Local energies of the spin-1 Heisenberg two-sublattice chain with a staggered field along z

Each cell n ∈ ℤ has spins aₙ and bₙ of length 1 (ħ = 1), and

H = Σₙ [aₙ·bₙ + bₙ·aₙ₊₁ + 0.1 aᶻₙ − 0.1 bᶻₙ].

Bound the ground-state energy per cell, e, by Barta's inequality with Jastrow functions.

Bounds are rounded outwards (lower ones down, upper ones and ⟨H⟩ up), but a fraction's decimal after ≈ is rounded to the nearest. Gaps come from the printed bounds.

Turning every aₙ by π about z leaves no positive off-diagonal element. The ground state is then nonnegative, so for any ψ > 0, e is an average of the local energy Hψ/ψ per cell over configurations, and at least its minimum. For spins of length s and z component m, put ψ = φ Π √binomial(2s, s + m). A step from m to m ± 1 then contributes s ∓ m in place of a square root. A pattern lists the sites in the order a₁, b₁, a₂, … and repeats. In patterns, +, 0 and − are m = 1, 0 and −1.

For φ = 1 the local energy is 2 on ++, −1.9 on +0, −5.8 on +−, −2.1 on 0+, −6.2 on −+ and −4.15 on 0+−+, and a search of all patterns finds nothing lower than −6.2.

For φ = Πₙ u^(bᶻₙ) v^((aᶻₙ)² + (bᶻₙ)²), lowering aᶻₙ and raising bᶻₙ multiplies φ by u v^(−2aᶻₙ + 2bᶻₙ + 2); lowering bᶻₙ and raising aᶻₙ₊₁, by u⁻¹ v^(−2bᶻₙ + 2aᶻₙ₊₁ + 2) (with the values before the move).

pattern | local energy | at u = 10/9, v = 7/5
++ | 2 | 2.0000
+0 | 0.1 − 2u | −2.1222
+− | −1.8 − 4uv⁻² | −4.0676
0+ | −0.1 − 2u⁻¹ | −1.9000
00 | −u⁻¹v² − uv² | −3.9418
−+ | −2.2 − 4u⁻¹v⁻² | −4.0367

Each piece of the local energy depends on at most two consecutive spins, so a configuration is a path through overlapping words, and the lowest is a cycle. The table shows a few, including the lowest from a search of them all, the pattern +−, so e ≥ −8969/2205 ≈ −4.0676.

For φ = Πₙ u^(bᶻₙ) v^(aᶻₙbᶻₙ + bᶻₙaᶻₙ₊₁), lowering aᶻₙ and raising bᶻₙ multiplies φ by u v^(−bᶻₙ₋₁ + aᶻₙ − bᶻₙ + aᶻₙ₊₁ − 1); lowering bᶻₙ and raising aᶻₙ₊₁, by u⁻¹ v^(−aᶻₙ + bᶻₙ − aᶻₙ₊₁ + bᶻₙ₊₁ − 1).

pattern | local energy | at u = 13/11, v = 9/14
++ | 2 | 2.0000
+0 | 0.1 − 2uv | −1.4195
+− | −1.8 − 4uv³ | −3.0559
0+ | −0.1 − 2u⁻¹v | −1.1879
00 | −u⁻¹v⁻¹ − uv⁻¹ | −3.1546
−+ | −2.2 − 4u⁻¹v³ | −3.0992

With words of four spins, the search finds no cycle below the pattern 00, so e ≥ −4060/1287 ≈ −3.1546.

A matrix-product state of bond dimension 32 gives e ≤ −2.893. Each row below optimizes one factor for every product of z components of its type, but for the conserved total, whose factor affects only ⟨H⟩ and is tuned for that. Distances count places in the order above. The factors printed above were simplified, so a row of the same type can do better. A gap is the distance to −2.893 as a fraction of |e| ≈ 2.893.

products | factors | e ≥ | gap | some lowest patterns | ⟨H⟩ in ψ | time without ⟨H⟩
one site | 3 | −4.014 | 39% | +−, 00, −+ | −1.793 | 0.01 s
pairs, distance ≤ 1 | 5 | −3.122 | 7.9% | +−, 00, −+ | −2.596 | 0.02 s
pairs, distance ≤ 2 | 7 | −3.122 | 7.9% | +−, 00, −+ | −2.533 | 0.01 s
pairs, distance ≤ 3 | 9 | −3.038 | 5.0% | +−, 00, −+ | −2.671 | 0.1 s
degree ≤ 4, distance ≤ 1 | 11 | −3.099 | 7.1% | +−, 00, −+ | −2.592 | 0.03 s
degree ≤ 4, distance ≤ 2 | 27 | −3.038 | 5.0% | +−, 00, −+ | −2.495 | 0.1 s

So local energies and that state give −3.038 ≤ e ≤ −2.893. The lower bound comes from the optimized factors of the row “pairs, distance ≤ 3”, by a separate certificate that is not printed. For comparison, locally translation-invariant density matrices on six spins give e ≥ −2.931 (1 s), a gap of 0.038, which is 3.8 times narrower than the 0.145 of local energies. Altogether, with those density matrices, −2.931 ≤ e ≤ −2.893.